Lower bounds from smaller clusters, for a biexciton with hole masses 12 and 1 and electron masses 12 and 1

Four point charges move in continuous three-dimensional space, with H = Σ pᵢ²/2mᵢ + Σᵢ<ⱼ qᵢqⱼ/rᵢⱼ and ħ = 1. Particles 1 to 4 have charges +1, −1, +1, −1 and masses 12, 12, 1, 1. E is the bottom of the spectrum, at zero total momentum. Labels such as 12 name groups of particles. Bound E by splitting H.

Bounds are rounded outwards (lower ones down, upper ones up). Gaps, and percentages of them, come from the printed numbers.

If H is split into pieces, E is at least the sum of their ground energies. An attraction −g/r with kinetic energy νk²/2, where the momentum k is conjugate to the separation, has the ground energy −g²/(2ν). An isolated pair has ν = 1/mᵢ + 1/mⱼ:
attracting pairs | g | ν | energy alone
12 | 1 | 1/6 | −3
14, 23 | 1 | 13/12 | −6/13
34 | 1 | 2 | −0.25

Drop the repulsions (13, 24) and divide each particle's kinetic energy equally among its attractions. Rounded down, the pairs get ν₁₂ = 1/12; ν₁₄ = ν₂₃ = 13/24; ν₃₄ = 1, so E ≥ −½[1/(1/12) + 2 × 1/(13/24) + 1/1] ≥ −8.347. Better, particle 1 gives all to 12; 2 gives all to 12; 3 gives 0.67 to 23 and 0.33 to 34; 4 gives 0.67 to 14 and 0.33 to 34. Then ν₁₂ = 1/6; ν₁₄ = ν₂₃ = 0.67; ν₃₄ = 0.66, and E ≥ −½[1/(1/6) + 2 × 1/0.67 + 1/0.66] ≥ −5.251.

At zero total momentum p₁ can be eliminated, and any combination Σcₙpₙ with cⱼ − cᵢ = 1 (and c₁ = 0) is conjugate to the separation of i and j. A semidefinite program picks
k₁₂ = p₂ + 0.564p₃ + 0.436p₄, ν₁₂ = 0.166
k₁₄ = 0.02p₂ + 0.197p₃ + p₄, ν₁₄ = 0.78
k₂₃ = −0.02p₂ + 0.98p₃ + 0.178p₄, ν₂₃ = 0.78
k₃₄ = −0.004p₂ − 0.502p₃ + 0.498p₄, ν₃₄ = 0.991
To three decimals, Σνk² is 0.167p₂² + 1.082p₃² + 1.082p₄² + 0.167p₂·p₃ + 0.166p₂·p₄ + 0.166p₃·p₄, and twice the kinetic energy is 0.167p₂² + 1.083p₃² + 1.083p₄² + 0.167p₂·p₃ + 0.167p₂·p₄ + 0.167p₃·p₄. Unrounded, the latter minus the former is positive semidefinite. So E ≥ −½[1/0.166 + 2 × 1/0.78 + 1/0.991] ≥ −4.799.

A triple can also keep part of a repulsion. Each takes a positive part of the kinetic form, which fixes its three ν (rounded here, with their shares of the isolated values; the rest of each is spent in triples that lack that pair). Its energy is at least inf (hφ)/φ for its Hamiltonian h and any φ > 0 (Barta). Here log φ is a polynomial of 255 terms in compactified distances, and Bernstein expansions verify the infimum. With optimized shares:
124 (and likewise 123): potential −0.5/r₁₂ − 0.88/r₁₄ + 0.86/r₂₄, with ν₁₂ = 0.08333 (50%), ν₁₄ = 0.29710 (27%), ν₂₄ = 0.21338 (20%). Its pair 12 alone would have −1.500, and the triple is above −1.5055.
234 (and likewise 134): potential −0.12/r₂₃ − 0.5/r₃₄ + 0.14/r₂₄, with ν₂₃ = 0.3676 (34%), ν₃₄ = 1.0000 (50%), ν₂₄ = 0.2052 (19%). Its pair 34 alone would have −0.1250, and the triple is above −0.1252.
So E ≥ −2 × 1.5055 − 2 × 0.1252 ≥ −3.262.

Alternatively, keep all six forces. At each distance R of its nuclei, a hydrogen molecule's electrons lie above the clamped curve W(R), which includes 1/R and is bounded below separately. Let −ε(s) be the resulting lower bound on the nuclear motion sk²/2 + W, so that ε(0) = 1.1746. Let 2 and 4 play the molecule's electrons, with an inverse mass of at least a = 0.08333, and keep only the relative motion of 1 and 3, whose inverse masses, rounded down, add up to ν = 1.08333. Scaling gives s = ν/a ≥ 13, and E ≥ −ε/a = −1.0118/0.08333 ≥ −12.143. Better, give a share θ of the whole potential to this molecule, with a = 0.08333, and the rest to a second, of opposite charges, in which 1 and 3 play the electrons, with inverse mass b = 0.08333. What is left lets the nuclei vibrate with s = (1.08333 − 2b)/a ≥ 11 and (1.08333 − 2a)/b ≥ 11. So E ≥ −1.0118θ²/a − 1.0118(1 − θ)²/b, whose maximum, near θ = 0.500, is at least −6.072. The value ε = 1.0118 isn't set by the well, but is all that is proved about W beyond R = 170.

From above, the separately calculated fragments 12 + 34 give E ≤ −3.250, which 200 correlated Gaussians don't improve. Relative to that energy:
pieces | E ≥ | gap | seconds
pairs, equal shares | −8.347 | 157% | –
pairs, tuned shares | −5.251 | 62% | –
pairs, mixed momenta | −4.799 | 48% | 0.03
triples | −3.262 | 0.37% | 31
one hydrogen molecule | −12.143 | 274% | –
two hydrogen molecules | −6.072 | 87% | –
Thus −3.262 ≤ E ≤ −3.250, from the row for triples. Triples close 99% of the gap that pairs leave.

The rest is uncertified. The triples' own trial energies add up to −3.250, so all of their gap could come from bounding them, and not from the splitting. With the repulsions dropped, the best triples would give about −4.73. The last column is the loss, relative to |E|, of the best splitting without that triple and its copies.
triple | loss without it
124 (×2) | 22%
234 (×2) | under 0.5%